Where Temple's bound loses for ¹Σ⁺, ³Σ⁺ and ³Π in BH₂⁵⁺ (line with spacings R and 3R/2, R = 1 bohr)

Two electrons move in the continuum around fixed nuclei: B, H(1) and H(2) lie on a line in that order, with spacings R and 3R/2, where R = 1. In atomic units Ĥ = h₁ + h₂ + 1/r₁₂, with h = −∇²/2 − 5/r_B − 1/r_H(1) − 1/r_H(2). Energies omit the nuclear repulsion, 5/1 + 1/1.5 + 5/2.5 ≈ 7.667. The point group is C∞v, of whose rotations about the z axis only multiples of 45° are used to sort the states. In each of the sectors ¹Σ⁺ (totally symmetric), ³Σ⁺ and ³Π (transforming like x), the levels are E₀ ≤ E₁ ≤ …, with each multiplet counted once. How is a trial function's residual spread over kinetic energy, and what does weighting it gain?

Bounds are rounded outwards (lower ones and ρ down, upper ones up), and gaps and percentages come from the printed numbers. Gaps, w and w·m are rounded up, and shares of ‖r‖² down.

Certified lower bounds on the levels of h include −13.914 (1σ), −5.204 (2σ), −4.349 (1π), −4.061 (3σ), −3.085 (4σ), −2.517 (2π) and −2.134 (3π). Their sums bound the levels of Ĥ, as the repulsion is positive. Bazley's projection, 1/r₁₂ ≥ (Q r₁₂ Q)⁻¹ with Q spanned by the pairs of 45 orbitals, restores part of it:

sector | some low configurations without repulsion | Bazley's E₀ ≥ | Bazley's E₁ ≥
¹Σ⁺ | (1σ)² −27.828, 1σ 2σ −19.118, 1σ 3σ −17.975 | −25.055 | −17.975
³Σ⁺ | 1σ 2σ −19.118, 1σ 3σ −17.975, 1σ 4σ −16.999 | −18.098 | −16.990
³Π | 1σ 1π −18.263, 1σ 2π −16.431, 1σ 3π −16.048 | −17.171 | −15.831

For a normalized ψ of K symmetrized correlated Gaussians, λ = ⟨Ĥ⟩ is an upper bound and r = (Ĥ − λ)ψ is the residual. If λ < ρ ≤ E₁, then (Ĥ − E₀)(Ĥ − ρ) ≥ 0, which gives Temple's E₀ ≥ λ − ‖r‖²/(ρ − λ). Even with half its kinetic energy, h is certified to stay above −29. So with T the electrons' kinetic energy and any s > 0, Ĥ + c ≥ (T + s)/2 for c = 58 + s/2. Dividing the product by Ĥ + c discounts the residual's short wavelengths, and gives the weighted bound E₀ ≥ λ − μ(ρ + c)/(ρ − λ) for a certified μ ≥ 2⟨r|(T + s)⁻¹|r⟩. Both norms are rounded up far enough to cover the rounding of λ.

Both norms come from m(t) = ⟨r|exp(−tT)|r⟩, in which kinetic energies above about 1/t are damped: ‖r‖² = m(0), and μ must be at least 2∫exp(−st)m(t)dt over t > 0. That integrand is convex, so trapezoids overestimate it, and any μ ≥ Σ w·m will do. The weight w is exp(−st) times the lengths of the intervals beside t, with 2/s for the unbounded one. Each sector's first table has m for several bases, and that sum for the largest, all rounded up. Its second compares some smaller bases' gaps with their error, estimated by the height δ of their λ above the best one.

¹Σ⁺ has ρ = −17.975, s = 20 and c = 68:

t | m, K = 8 | m, K = 32 | m, K = 128 | w | w·m
0 | 97.7 | 15.0 | 2.99 | 5.00×10⁻⁸ | 1.50×10⁻⁷
5×10⁻⁸ | not computed | not computed | 0.666 | 2.00×10⁻⁷ | 1.34×10⁻⁷
2×10⁻⁷ | not computed | not computed | 0.155 | 9.50×10⁻⁷ | 1.48×10⁻⁷
1×10⁻⁶ | not computed | 4.12 | 0.0212 | 4.80×10⁻⁶ | 1.02×10⁻⁷
5×10⁻⁶ | not computed | 1.09 | 0.00496 | 1.90×10⁻⁵ | 9.43×10⁻⁸
2×10⁻⁵ | 44.1 | 0.405 | 0.00151 | 9.50×10⁻⁵ | 1.44×10⁻⁷
0.0001 | 15.2 | 0.140 | 0.000467 | 0.000480 | 2.25×10⁻⁷
0.0005 | 3.23 | 0.0347 | 0.000144 | 0.00189 | 2.73×10⁻⁷
0.002 | 0.883 | 0.00959 | 3.84×10⁻⁵ | 0.00913 | 3.51×10⁻⁷
0.01 | 0.152 | 0.00198 | 4.92×10⁻⁶ | 0.0393 | 1.94×10⁻⁷
0.05 | 0.0303 | 0.000261 | 4.39×10⁻⁷ | 0.0516 | 2.27×10⁻⁸

The sum is at most 1.84×10⁻⁶. With μ = 1.84×10⁻⁶ and λ = −24.8456858 the gap is 1.84×10⁻⁶·50.025/6.8706858 ≤ 0.0000134, against Temple's 2.99/6.8706858 ≤ 0.436. So E₀ ∈ [−24.8456992, −24.8456858].

K | λ | δ | ‖r‖² | μ | Temple gap/δ | weighted gap/δ
2 | −24.316 | 0.530 | 299 | 1.10 | 89 | 16
4 | −24.724 | 0.122 | 187 | 0.263 | 227 | 16
8 | −24.829 | 0.0167 | 97.7 | 0.0353 | 854 | 15
16 | −24.8437 | 0.00199 | 43.0 | 0.00429 | 3146 | 16
32 | −24.84552 | 0.000166 | 15.0 | 0.000406 | 13152 | 18

³Σ⁺ has ρ = −16.99, s = 20 and c = 68:

t | m, K = 16 | m, K = 64 | m, K = 256 | w | w·m
0 | 44.9 | 8.86 | 2.48 | 2.00×10⁻⁷ | 4.96×10⁻⁷
2×10⁻⁷ | not computed | not computed | 0.271 | 1.00×10⁻⁶ | 2.71×10⁻⁷
1×10⁻⁶ | not computed | not computed | 0.0511 | 4.80×10⁻⁶ | 2.46×10⁻⁷
5×10⁻⁶ | not computed | 0.940 | 0.0151 | 1.90×10⁻⁵ | 2.87×10⁻⁷
2×10⁻⁵ | 16.2 | 0.379 | 0.00586 | 9.50×10⁻⁵ | 5.57×10⁻⁷
0.0001 | 5.87 | 0.122 | 0.00208 | 0.000480 | 9.99×10⁻⁷
0.0005 | 2.03 | 0.0354 | 0.000736 | 0.00189 | 1.40×10⁻⁶
0.002 | 0.660 | 0.0119 | 0.000272 | 0.00913 | 2.49×10⁻⁶
0.01 | 0.173 | 0.00282 | 4.87×10⁻⁵ | 0.0393 | 1.92×10⁻⁶
0.05 | 0.0310 | 0.000403 | 3.77×10⁻⁶ | 0.0516 | 1.95×10⁻⁷

The sum is at most 8.87×10⁻⁶. With μ = 8.87×10⁻⁶ and λ = −18.079918 the gap is 8.87×10⁻⁶·51.01/1.089918 ≤ 0.000416, against Temple's 2.48/1.089918 ≤ 2.28. So E₀ ∈ [−18.080334, −18.079918].

K | λ | δ | ‖r‖² | μ | Temple gap/δ | weighted gap/δ
2 | −17.508 | 0.572 | 190 | 0.832 | 641 | 143
4 | −17.852 | 0.228 | 132 | 0.252 | 672 | 65
8 | −18.002 | 0.0779 | 95.7 | 0.117 | 1214 | 76
16 | −18.063 | 0.0169 | 44.9 | 0.0236 | 2476 | 66

³Π has ρ = −15.831, s = 20 and c = 68 (its Gaussians also reach ³Φ, which Bazley's bound puts above −15.014):

t | m, K = 16 | m, K = 64 | m, K = 256 | w | w·m
0 | 30.2 | 5.46 | 2.72 | 2.00×10⁻⁷ | 5.44×10⁻⁷
2×10⁻⁷ | not computed | not computed | 0.442 | 1.00×10⁻⁶ | 4.42×10⁻⁷
1×10⁻⁶ | not computed | not computed | 0.0824 | 4.80×10⁻⁶ | 3.96×10⁻⁷
5×10⁻⁶ | not computed | 0.329 | 0.0180 | 1.90×10⁻⁵ | 3.42×10⁻⁷
2×10⁻⁵ | 6.26 | 0.112 | 0.00677 | 9.50×10⁻⁵ | 6.44×10⁻⁷
0.0001 | 1.47 | 0.0356 | 0.00236 | 0.000480 | 1.14×10⁻⁶
0.0005 | 0.508 | 0.0134 | 0.000729 | 0.00189 | 1.38×10⁻⁶
0.002 | 0.204 | 0.00548 | 0.000266 | 0.00913 | 2.43×10⁻⁶
0.01 | 0.0474 | 0.00121 | 7.06×10⁻⁵ | 0.0393 | 2.78×10⁻⁶
0.05 | 0.00847 | 0.000179 | 1.25×10⁻⁵ | 0.0516 | 6.45×10⁻⁷

The sum is at most 1.08×10⁻⁵. With μ = 1.08×10⁻⁵ and λ = −17.152462 the gap is 1.08×10⁻⁵·52.169/1.321462 ≤ 0.000427, against Temple's 2.72/1.321462 ≤ 2.06. So E₀ ∈ [−17.152889, −17.152462].

K | λ | δ | ‖r‖² | μ | Temple gap/δ | weighted gap/δ
2 | −16.626 | 0.526 | 176 | 0.795 | 421 | 99
4 | −17.015 | 0.137 | 127 | 0.229 | 783 | 74
8 | −17.128 | 0.0245 | 69.8 | 0.0394 | 2197 | 65

At most 2.72 m(t) of ‖r‖² can lie at kinetic energies T < 1/t, so the rest lies higher. That share is shown for the largest basis, using a lower bound on its ‖r‖². The table also gives the factors by which the error and the two norms fall as K grows, and the enclosure's width relative to the ionization energy (the ion's ground energy, from a separate trial function, less this level's upper bound: −13.905 + 24.845 = 10.940 for ¹Σ⁺, −13.905 + 18.079 = 4.174 for ³Σ⁺, −13.905 + 17.152 = 3.247 for ³Π).

sector | share of ‖r‖² | K | δ falls by | μ by | ‖r‖² by | width | seconds for the largest basis
¹Σ⁺ | 1 − 2.72·0.155/2.98 ≥ 85% at T > 5000000 | 8 → 32 | 101 | 87 | 6.5 | 0.00012% | 5.6
³Σ⁺ | 1 − 2.72·0.271/2.47 ≥ 70% at T > 5000000 | 4 → 16 | 13 | 11 | 2.9 | 0.010% | 21
³Π | 1 − 2.72·0.0824/2.70 ≥ 91% at T > 1000000 | 2 → 8 | 21 | 20 | 2.5 | 0.013% | 41